Three charged spinless bosons on a sphere around a monopole

Three charged spinless bosons move on a continuous sphere of radius R = 1 bohr, pierced evenly by three flux quanta (all Landau levels, no Zeeman term). In units of R and ħ²/mR², and with kinetic momenta π, H = Σ½πᵢ² + ΣV over three pairs, with V = 1/r along the chord r. E is the lowest level with L = 9/2.

Bounds are rounded outwards (lower ones down, upper ones up). Gaps come from the printed numbers.

Shells l = 3/2, 5/2, 7/2, 9/2, … have energies 0.75, 3.25, 6.75, 11.25, … This symmetry first occurs in the configuration (3/2)³, and has 1, 1, 2, 2, 1, 4, 2, … multiplets at kinetic energies 2.25, 4.75, 7.25, 8.25, 9.75, 10.75, 12.75, … So r ≤ 2 gives E ≥ 2.25 + 3 × 0.5 = 3.75.

In Legendre polynomials 1/r = ΣPₖ and r = 4/3 − (4/5)P₁ − (4/21)P₂ − (4/45)P₃ − … By exchange symmetry and angular momentum J, that state and the first of some other symmetries have these numbers of pairs.
pair | J | ⟨1/r⟩ = ⟨P₀⟩ + ⟨P₁⟩ + … | ⟨r⟩ | L = 9/2 | L = 5/2 | L = 3/2
(3/2)², symmetric | 1 | 1 − 11/25 + 1/25 + 3/175 = 108/175 | 176/105 | 0 | 8/5 | 21/10
(3/2)², symmetric | 3 | 1 + 9/25 + 1/25 + 1/1225 = 1716/1225 | 2288/2205 | 3 | 7/5 | 9/10
For L = 9/2, first order is 2.25 + 1 × (4.2024), so E ≤ 6.453. Bazley's V ≥ Π(ΠV⁻¹Π)⁻¹Π, with Π projecting on this configuration, puts 1/⟨r⟩ for ⟨1/r⟩, giving 2.25 + 1 × (2.8912) ≈ 5.141, but the untouched levels start at 4.75, so only that much is proved.

Projecting V + c on all products under a kinetic cut leaves the others above cut − 3c. For example 1/(V + 15.1) ≈ 0.0623 − 0.00330P₁ − 0.00289P₂ − 0.00259P₃ − … Against Rayleigh–Ritz there, relative to the Coulomb shift 3.46:
cut | multiplets | c | lower | upper | gap | time
8.25 | 4 | 0.8 | 5.497 | 5.822 | 9.4% | 10 ms
12.75 | 11 | 2.3 | 5.581 | 5.758 | 5.1% | 20 ms
17.75 | 25 | 4 | 5.616 | 5.738 | 3.5% | 40 ms
24.25 | 51 | 6.1 | 5.640 | 5.726 | 2.5% | 70 ms
34.75 | 106 | 9.6 | 5.657 | 5.718 | 1.8% | 0.31 s
51.25 | 226 | 15.1 | 5.670 | 5.714 | 1.3% | 2.3 s
At the last cut c = 0 would give 5.621. Altogether 5.670 ≤ E ≤ 5.714. In the trial state's main configurations, the projected (and trial) state has weight 0.848 (0.836) in (3/2)³, 0.139 (0.149) in (3/2)²(5/2), 0.005 (0.005) in (3/2)(5/2)², 0.003 (0.003) in (3/2)²(7/2) and 0.002 (0.003) in (3/2)(5/2)(7/2), and its pairs average P₁ ≈ 0.113 (0.104), P₂ ≈ −0.074 (−0.078) and P₃ ≈ −0.020 (−0.022).

The same method encloses those other symmetries' lowest levels.
symmetry | first in | first order | lowest level | against E
L = 5/2 | (3/2)³ | 2.25 + 1 × (0.9874 + 1.9611) ≈ 5.199 | [4.909, 4.945] | 0.725 to 0.805 below
L = 3/2 | (3/2)³ | 2.25 + 1 × (1.2960 + 1.2607) ≈ 4.807 | [4.595, 4.614] | 1.056 to 1.119 below